A Schur complement for Rydberg atoms with blockade on a ring of nine sites

The bonds ⟨ij⟩ are 1–2, 1–9, 2–3, 3–4, 4–5, 5–6, 6–7, 7–8, 8–9. Each atom is 0 or 1 (excited, at energy δ), and bonded atoms are never both excited. Each allowed flip has amplitude −g. Enclose the lowest eigenvalue E₀ for
  (a) g = 1; δ = −4
  (b) g = 1; δ = −3
  (c) g = 3; δ = 4

Bounds, including intermediate ones, are rounded outwards (lower ones down, upper ones up). Percentages come from the rounded numbers as printed.

(a) No off-diagonal element is positive, so by Perron–Frobenius some ground state is nonnegative and has every symmetry. Up to the site permutations (1 2 3 4 5 6 7 8 9) and (1 2)(3 9)(4 8)(5 7), the amplitudes (with their weights) are ψ₁ on 000000000 (1), ψ₂ on 100000000 (9), ψ₃ on 101000000 (9), ψ₄ on 100100000 (9), ψ₅ on 100010000 (9), ψ₆ on 101010000 (9), ψ₇ on 101001000 (18), ψ₈ on 100100100 (3), ψ₉ on 101010100 (9). The weight w counts the configurations that share an amplitude. H is symmetric for the squared norm Σ wψ², and ⟨H⟩ = Σ wψ(Hψ)/Σ wψ². On the amplitudes, H acts as
  (Hψ)₁ = −9ψ₂
  (Hψ)₂ = −ψ₁ − 4ψ₂ − 2ψ₃ − 2ψ₄ − 2ψ₅
  (Hψ)₃ = −2ψ₂ − 8ψ₃ − 2ψ₆ − 2ψ₇
  (Hψ)₄ = −2ψ₂ − 8ψ₄ − 2ψ₇ − ψ₈
  (Hψ)₅ = −2ψ₂ − 8ψ₅ − ψ₆ − 2ψ₇
  (Hψ)₆ = −2ψ₃ − ψ₅ − 12ψ₆ − 2ψ₉
  (Hψ)₇ = −ψ₃ − ψ₄ − ψ₅ − 12ψ₇ − ψ₉
  (Hψ)₈ = −3ψ₄ − 12ψ₈
  (Hψ)₉ = −2ψ₆ − 2ψ₇ − 16ψ₉

Single out ψ₉, which has the lowest diagonal entry. Call its index a, and write Hₐₖ for the coefficient of ψₖ in (Hψ)ₐ. The block Q of the other amplitudes has no positive off-diagonal element. So for any positive vector u, it exceeds the diagonal matrix of the ratios dₖ = (Qu)ₖ/uₖ by a sum of squares. Eliminating those amplitudes then proves H ≥ E, if E is below every dₖ and Σₖ HₐₖHₖₐ/(dₖ − E) ≤ Hₐₐ − E. With u = (1, …, 1) the ratios are −9, −11, −14, −13, −13, −15, −15, −15, and E = −18 passes:
  4/(−15 + 18) + 2/(−15 + 18) ≤ 2.0000 ≤ −16 + 18 = 2.

With u = (1, 1, 2, 1, 2, 5, 3, 1) the ratios are −9, −15, −17, −17, −29/2, −66/5, −41/3, −15, and E = −17.47 passes:
  4/(−66/5 + 17.47) + 2/(−41/3 + 17.47) ≤ 1.4627 ≤ −16 + 17.47 = 1.47.

For an upper bound, ψ = (1, 1, 3, 1, 2, 9, 5, 1, 20) has Hψ = (−9, −17, −54, −21, −37, −156, −86, −15, −348) and ⟨H⟩ = (−9 − 153 − 1458 − 189 − 666 − 12636 − 7740 − 45 − 62640)/(1 + 9 + 81 + 9 + 36 + 729 + 450 + 3 + 3600) ≤ −17.3924. Second-order perturbation theory, Hₐₐ − Σₖ HₐₖHₖₐ/(Hₖₖ − Hₐₐ), gives −16 − 1 − 1/2 = −17.5, provably too low.

Hence −17.47 ≤ E₀ ≤ −17.3924, a gap of 5.6% of the trial energy's depth below the best unsymmetrized configuration (at −16). Numerically (uncertified) E₀ ≈ −17.3977, so the lower bound has 93% of the slack.

(b) Now
  (Hψ)₁ = −9ψ₂
  (Hψ)₂ = −ψ₁ − 3ψ₂ − 2ψ₃ − 2ψ₄ − 2ψ₅
  (Hψ)₃ = −2ψ₂ − 6ψ₃ − 2ψ₆ − 2ψ₇
  (Hψ)₄ = −2ψ₂ − 6ψ₄ − 2ψ₇ − ψ₈
  (Hψ)₅ = −2ψ₂ − 6ψ₅ − ψ₆ − 2ψ₇
  (Hψ)₆ = −2ψ₃ − ψ₅ − 9ψ₆ − 2ψ₉
  (Hψ)₇ = −ψ₃ − ψ₄ − ψ₅ − 9ψ₇ − ψ₉
  (Hψ)₈ = −3ψ₄ − 9ψ₈
  (Hψ)₉ = −2ψ₆ − 2ψ₇ − 12ψ₉

Single out ψ₉. With u = (1, …, 1) the ratios are −9, −10, −12, −11, −11, −12, −12, −12, and E = −14.49 passes:
  4/(−12 + 14.49) + 2/(−12 + 14.49) ≤ 2.4097 ≤ −12 + 14.49 = 2.49.

With u = (2, 2, 3, 2, 2, 5, 3, 2) the ratios are −9, −11, −38/3, −12, −27/2, −53/5, −34/3, −12, and E = −13.96 passes:
  4/(−53/5 + 13.96) + 2/(−34/3 + 13.96) ≤ 1.9519 ≤ −12 + 13.96 = 1.96.

For an upper bound, ψ = (2, 3, 7, 3, 5, 15, 9, 2, 26) has Hψ = (−27, −41, −96, −44, −69, −206, −122, −27, −360) and ⟨H⟩ = (−54 − 1107 − 6048 − 1188 − 3105 − 27810 − 19764 − 162 − 84240)/(4 + 81 + 441 + 81 + 225 + 2025 + 1458 + 12 + 6084) ≤ −13.7813. Second-order perturbation theory gives −12 − 4/3 − 2/3 = −14, provably too low.

Hence −13.96 ≤ E₀ ≤ −13.7813, a gap of 10% of the trial energy's depth below the best unsymmetrized configuration (at −12). Numerically E₀ ≈ −13.7839, so the lower bound has 99% of the slack.

(c) Now
  (Hψ)₁ = −27ψ₂
  (Hψ)₂ = −3ψ₁ + 4ψ₂ − 6ψ₃ − 6ψ₄ − 6ψ₅
  (Hψ)₃ = −6ψ₂ + 8ψ₃ − 6ψ₆ − 6ψ₇
  (Hψ)₄ = −6ψ₂ + 8ψ₄ − 6ψ₇ − 3ψ₈
  (Hψ)₅ = −6ψ₂ + 8ψ₅ − 3ψ₆ − 6ψ₇
  (Hψ)₆ = −6ψ₃ − 3ψ₅ + 12ψ₆ − 6ψ₉
  (Hψ)₇ = −3ψ₃ − 3ψ₄ − 3ψ₅ + 12ψ₇ − 3ψ₉
  (Hψ)₈ = −9ψ₄ + 12ψ₈
  (Hψ)₉ = −6ψ₆ − 6ψ₇ + 16ψ₉

Single out ψ₁. With u = (16, 8, 7, 7, 4, 4, 3, 2) the ratios are −17/4, −10, −73/7, −76/7, −33/4, −6, −9, −8, and E = −11.46 passes:
  81/(−17/4 + 11.46) ≤ 11.2344 ≤ 11.46.

For an upper bound, ψ = (29, 12, 5, 5, 5, 2, 2, 2, 1) has Hψ = (−324, −129, −56, −50, −50, −27, −24, −21, −8) and ⟨H⟩ = (−9396 − 13932 − 2520 − 2250 − 2250 − 486 − 864 − 126 − 72)/(841 + 1296 + 225 + 225 + 225 + 36 + 72 + 12 + 9) ≤ −10.8452. Second-order perturbation theory gives −81/4 = −20.25, provably too low.

Hence −11.46 ≤ E₀ ≤ −10.8452, a gap of 5.7% of the trial energy's depth below the best unsymmetrized configuration (at 0). Numerically E₀ ≈ −10.8594, so the lower bound has 98% of the slack.